Choosing moments to bound the energy of cyclopentadienone in the Pariser–Parr–Pople model

The molecule is C₅H₄O, with the SMILES O=C1C=CC=C1. Its six heavy atoms, numbered in that order, have one π orbital each, and the six bonds are 1–2–3–4–5–6 and 2–6. The Hamiltonian is H = −t Σ hᵢⱼ + Σ εᵢnᵢ + U Σ nᵢ↑nᵢ↓ + Σ Vᵢⱼ(nᵢ − 1)(nⱼ − 1), where hᵢⱼ = Σσ (c†ᵢσ cⱼσ + h.c.) hops along a bond. Here t = 2.4 eV and U = 11.13 eV. The site energy εᵢ is −4 eV on oxygen 1, and 0 elsewhere. The geometry is idealized as flat, with bonds of 1.4 Å, regular rings and radial bonds from the rings. The last sum has each pair of atoms once. At r Å apart, Vᵢⱼ is the Mataga–Nishimoto form U/(1 + Ur/14.4) rounded to 0.01 eV, which at the shortest distances gives 5.35 eV at 1.40 Å, 4.05 eV at 2.265 Å and 3.80 eV at 2.495 Å.

E₀ is the lowest energy of this finite lattice model with six π electrons. Which of 10 families of constraints raise a lower bound on it most cheaply?

Bounds are rounded outwards (lower ones down, upper ones up), and in the table of candidates, shares between 1.5% and 2% are rounded down. Unless stated otherwise, gaps and percentages come from the printed numbers.

The Hückel levels are −5.8553, −3.9240, −1.4833, −0.8052, 3.8833 and 4.1845 eV, so six free electrons close a shell below a gap of 0.6781 eV, at a total of −22.53 eV. With the interaction, the best determinant found, which breaks spin symmetry with |n↑ − n↓| up to 0.61, gives E₀ ≤ −13.504 eV, and a Lanczos vector of spin 0 over 400 determinants gives E₀ ≤ −14.915 eV. Their difference, 1.411 eV, serves as the correlation energy.

A ground state makes the matrix ⟨A†B⟩ positive semidefinite for A, B in any list of operators, and has ⟨A†(Σnᵢ − 6)⟩ = 0, so the least ⟨H⟩ under these conditions is a lower bound. The first list has 1, cᵢσ, nᵢ, nᵢ↑nᵢ↓, cᵢ↑cᵢ↓, the spins Sᵢ and their adjoints. Averaging over spin rotations and the symmetry (3↔6, 4↔5) leaves 69 unknown moments, and the bound is −21.476 eV. No state has the optimal moments found. They make atom 2 empty, single and double with probabilities p₀ = 0.000, p₁ = 1.000 and p₂ = 0.000, for which Cauchy–Schwarz limits √(⟨h₁₂⟩² + ⟨h₂₃⟩² + ⟨h₂₆⟩²) to √(8p₁)(√p₀ + √p₂) = 0.00, yet they have √(1.687² + 0.740² + 0.740²) = 1.99.

At atom 2 the equations of motion are
  [c₂↑, H] = −2.4c₁↑ − 2.4c₃↑ − 2.4c₆↑ + 11.13n₂↓c₂↑ + φc₂↑,
  [n₂↓c₂↑, H] = 11.13n₂↓c₂↑ + φn₂↓c₂↑ − 2.4(n₂↓c₁↑ − S⁻₂c₁↓ + c†₁↓c₂↑c₂↓) − 2.4(n₂↓c₃↑ − S⁻₂c₃↓ + c†₃↓c₂↑c₂↓) − 2.4(n₂↓c₆↑ − S⁻₂c₆↓ + c†₆↓c₂↑c₂↓),
where φ = 5.35(n₁ − 1) + 5.35(n₃ − 1) + 5.35(n₆ − 1) + 4.05(n₄ − 1) + … is the potential of the other atoms.
They suggest some of these 10 candidates, each taken together with adjoints, spin-rotated images and i ↔ j:
- Hubbard operators: nᵢ↓cᵢ↑ on the 6 atoms
- hops: Σσ c†ᵢσ cⱼσ on the 6 bonds
- singlet pairs: cᵢ↑cⱼ↓ − cᵢ↓cⱼ↑ on the 6 bonds
- spin-dressed electrons: Sᶻᵢcⱼ↑ + S⁻ᵢcⱼ↓ on the 6 bonds
- pair-dressed holes: c†ⱼ↓cᵢ↑cᵢ↓ on the 6 bonds
- electron triples: cᵢ↑cᵢ↓cⱼ↑ on the 6 bonds
- spin twists: Sᵢ×Sⱼ on the 6 bonds
- distant hops: c†ᵢσ cₖσ′ on the 7 pairs i, k two bonds apart
- distant pairs: cᵢσ cₖσ′ on the 7 pairs i, k two bonds apart
- three-site density matrices: ρ ⪰ 0 on the 7 connected triples

Each round tries every candidate left. The table gives the share of the remaining gap that it closes, and in brackets the moments that it adds. Of those that close at least 2% and a third of the round's largest share, the best per added moment is kept. A row ends when its family is kept. We stop after six rounds. Figures for sets whose bounds aren't printed use unrounded values.

candidate | round 1 | round 2 | round 3 | round 4 | round 5 | round 6
Hubbard operators | 75% (25)
hops | 49% (50) | 14% (43) | 25% (43)
singlet pairs | 52% (29) | 0% (22) | 0.4% (22) | 19% (18)
spin-dressed electrons | 0% (64) | 38% (77)
pair-dressed holes | 47% (57) | 3% (74) | 4% (109) | 27% (101) | 16% (94) | 8% (87)
electron triples | 0% (51) | 5% (43) | 5% (39) | 13% (35) | 1.5% (28) | 2% (28)
spin twists | 0% (8) | 0% (8) | 2% (8) | 3% (8) | 6% (8) | 0.2% (8)
distant hops | 7% (90) | 1% (83) | 10% (68) | 36% (83) | 40% (69) | 28% (34)
distant pairs | 6% (46) | 0% (39) | 4% (39) | 18% (28) | 27% (43)
three-site density matrices | 73% (268) | 46% (246) | 55% (206) | 50% (184) | 40% (177) | 23% (177)

round | added | moments | largest block | seconds for the kept set | E₀ ≥ | gap/correlation energy
1 | Hubbard operators | 94 | 8 | 0.02 | −16.584 | 118%
2 | spin-dressed electrons | 171 | 15 | 0.04 | −15.946 | 73%
3 | hops | 214 | 15 | 0.05 | −15.688 | 55%
4 | singlet pairs | 232 | 15 | 0.05 | −15.544 | 45%
5 | distant pairs | 275 | 15 | 0.07 | −15.373 | 32%
6 | distant hops | 309 | 22 | 0.09 | −15.247 | 24%

The spin-dressed electrons work together with the Hubbard operators: they raise the bound by under 0.001 eV in round 1, but by 0.638 eV in round 2. Once the Hubbard operators are in, the gain from three-site density matrices falls from 4.813 eV to 0.759 eV. Leaving one family out of the final set multiplies its gap by 1.26 (Hubbard operators), 2.0 (spin-dressed electrons), 2.5 (hops), 1.40 (singlet pairs), 1.13 (distant pairs) and 1.38 (distant hops).

Here are some uncertified moments of the optima found, beside the symmetry-averaged trial state's. Spin correlations are left out where the energy needn't fix them yet.

moment | round 1 | round 2 | round 6 | trial state
⟨n₁⟩ | 1.192 | 1.216 | 1.224 | 1.232
⟨n₂⟩ | 0.890 | 0.835 | 0.825 | 0.780
⟨n₃⟩ | 0.980 | 1.001 | 1.000 | 1.018
⟨n₄⟩ | 0.979 | 0.974 | 0.976 | 0.976
⟨n₁↑n₁↓⟩ | 0.217 | 0.253 | 0.263 | 0.280
⟨n₂↑n₂↓⟩ | 0.132 | 0.105 | 0.095 | 0.081
⟨n₃↑n₃↓⟩ | 0.103 | 0.139 | 0.134 | 0.149
⟨n₄↑n₄↓⟩ | 0.128 | 0.135 | 0.124 | 0.130
⟨h₁₂⟩ | 1.352 | 1.404 | 1.429 | 1.548
⟨h₂₃⟩ | 0.865 | 0.778 | 0.726 | 0.602
⟨h₃₄⟩ | 1.261 | 1.373 | 1.388 | 1.515
⟨h₄₅⟩ | 1.066 | 0.890 | 0.786 | 0.653
⟨S₁·S₂⟩ | – | −0.349 | −0.358 | −0.400
⟨S₂·S₃⟩ | – | −0.147 | −0.106 | −0.060
⟨S₃·S₄⟩ | – | −0.401 | −0.421 | −0.450
⟨S₄·S₅⟩ | – | −0.187 | −0.161 | −0.088

The mean occupations per one-electron orbital, each rounded on its own, are:

level | round 1 | round 2 | round 6 | trial state
−5.8553 | 1.906 | 1.901 | 1.894 | 1.907
−3.9240 | 1.798 | 1.842 | 1.816 | 1.808
−1.4833 | 1.532 | 1.671 | 1.667 | 1.794
−0.8052 | 0.696 | 0.457 | 0.450 | 0.295
3.8833 | 0.032 | 0.065 | 0.094 | 0.099
4.1845 | 0.035 | 0.063 | 0.079 | 0.096

With the multipliers checked in interval arithmetic, the families kept give −15.247 ≤ E₀ ≤ −14.915 eV.